Casimir inequalities for a spin-½ Heisenberg strip with four sites, one triangle, one square and one pendant spin per cell

Each cell n ∈ ℤ has spins aₙ, bₙ, cₙ and dₙ of length ½ (ħ = 1), and

H = Σₙ [aₙ·bₙ + aₙ·cₙ + aₙ·aₙ₊₁ + bₙ·cₙ + cₙ·dₙ + cₙ·cₙ₊₁].

Bound the ground-state energy per cell, e, in exact rationals by adding angular momenta.

Bounds and percentage ranges are rounded outwards (lower ends down, upper ends up). The gap and percentages come from the printed bounds.

Averaged over n, let x = ⟨aₙ·bₙ⟩, y = ⟨aₙ·cₙ⟩, z = ⟨aₙ·aₙ₊₁⟩, u = ⟨bₙ·cₙ⟩, v = ⟨cₙ·dₙ⟩ and w = ⟨cₙ·cₙ₊₁⟩, so that e = x + y + z + u + v + w. A block here is two groups of spins, with one coupling inside each and one between them. The pairs in a group of total length A add up to [A(A + 1) − Σs(s + 1)]/2, and groups of lengths A ≥ B have a scalar product in [−B(A + 1), AB]. A block's lowest level is a linear inequality on the means, and a linear program combines these.

Single bonds give x ≥ −3/4, y ≥ −3/4, z ≥ −3/4, u ≥ −3/4, v ≥ −3/4 and w ≥ −3/4, so e ≥ −3/4 − 3/4 − 3/4 − 3/4 − 3/4 − 3/4 = −9/2 = −4.5.

Blocks of three spins:
- (a₁ + b₁ + c₁)² ≥ 3/4 (spin ½ or more) puts its three pairs' sum at or above (3/4 − 3×3/4)/2, so x + y + u ≥ −3/4 (the last optimum had −9/4).
- a₂·(a₁ + a₃) ≥ −½×(1 + 1), so z ≥ −1/2 (was −3/4).
- c₁·(d₁ + c₂) ≥ −½×(1 + 1), so v + w ≥ −1 (was −3/2).
Then e = (x + y + u) + z + (v + w) ≥ −3/4 − 1/2 − 1 = −9/4 = −2.25. An optimal point is x = 1/4, y = −1/2, z = −1/2, u = −1/2, v = −1/2, w = −1/2. Such blocks of four, five or six gain nothing in x, y, z, u, v and w alone.

Bring in the uncoupled p = ⟨bₙ·dₙ⟩ and q = ⟨aₙ·dₙ⟩, which must cancel in the end:
- With a₁ + b₁ + d₁ of length ½ or 3/2, 3 c₁·(a₁ + b₁ + d₁) + a₁·b₁ + a₁·d₁ + b₁·d₁ is at least −9/4 − 3/4 = −3 or −15/4 + 3/4 = −3, so x + 3y + 3u + 3v + p + q ≥ −3.
- a₂·(a₁ + b₂ + a₃) ≥ −½×(3/2 + 1), so x + 2z ≥ −5/4.
- With a₁ + b₁ of length 0 or 1, −2 d₁·(a₁ + b₁) + a₁·b₁ is at least 0 − 3/4 = −3/4 or −1 + 1/4 = −3/4, so x − 2p − 2q ≥ −3/4.
- c₂·(c₁ + d₂ + c₃) ≥ −½×(3/2 + 1), so v + 2w ≥ −5/4 (was −3/2).
Then e = (1/2)(x + y + u) + (1/6)(x + 3y + 3u + 3v + p + q) + (1/4)(x + 2z) + (1/12)(x − 2p − 2q) + (1/2)z + (1/2)(v + 2w) ≥ −3/8 − 1/2 − 5/16 − 1/16 − 1/4 − 5/8 = −17/8 = −2.125. An optimal point is x = −1/4, y = −1/4, z = −1/2, u = −1/4, v = −1/2, w = −3/8, p = 1/4, q = 0.

All two-group blocks of up to six among nine consecutive spins (ordered a₁, b₁, c₁, d₁, a₂, …), with 26 unknowns, give e ≥ −2 from 5 inequalities, a separate certificate that is not printed. The uncoupled p and q were picked with hindsight, by trying subsets of the means in this program's certificate.

From above, take products of blocks in which two groups at full length are coupled to their least total spin. The projection theorem gives the moments, and a bond between blocks has their product. Periods of 1 and 2 cells were searched.
- Single spins, repeated every two cells: point a₁, c₁, b₂, d₂ up and b₁, d₁, a₂, c₂ down. Then x = −1/4, y = 1/4, z = −1/4, u = −1/4, v = −1/4 and w = −1/4, so e ≤ −1.
- Pairs, repeated every cell: couple a₁ with b₁ to a singlet, so that ⟨a₁·b₁⟩ = −3/4; likewise c₁ with d₁. Then x = −3/4, y = 0, z = 0, u = 0, v = −3/4 and w = 0, so e ≤ −3/2 = −1.5.
- Up to five spins: nothing lower was found.

Numerically, locally translation-invariant density matrices on 11 spins certify e ≥ −1.820 (0.9 s for the best cluster tried), and a matrix-product state of bond dimension 32 certifies e ≤ −1.765 (1 s). The gap between the rational bounds −2 (from all two-group blocks) and −3/2 is 0.500, about 28% of |e| ≈ 1.765. By the numerical bounds, the rational lower bound's own error is 36 to 47% of that gap.

The matrix-product state has x = −0.500, y = 0.006, z = −0.300, u = −0.152, v = −0.600, w = −0.220, p = 0.114 and q = −0.018 (uncertified). Its excess over −17/8 is the sum of each inequality's slack times its multiplier:

inequality | slack | multiplier | product
x + y + u ≥ −3/4 | 0.104 | 1/2 | 0.052
x + 3y + 3u + 3v + p + q ≥ −3 | 0.358 | 1/6 | 0.060
x + 2z ≥ −5/4 | 0.150 | 1/4 | 0.038
x − 2p − 2q ≥ −3/4 | 0.058 | 1/12 | 0.005
z ≥ −1/2 | 0.200 | 1/2 | 0.100
v + 2w ≥ −5/4 | 0.210 | 1/2 | 0.105

These products, from the rounded means, add up to 0.360.

With coupling J on the w bonds, e = x + y + z + u + v + Jw. Keep to coupled pairs. Other blocks then matter too:
- c₂·(c₁ + c₃) ≥ −½×(1 + 1), so w ≥ −1/2.

J | optimal x, y, z, u, v, w | e ≥
0 to 2 | −1/4, −1/4, −1/2, −1/4, −3/4, −1/4 | −2 − (1/4)J
2 to 4 | −1/4, −1/4, −1/2, −1/4, −1/4, −1/2 | −3/2 − (1/2)J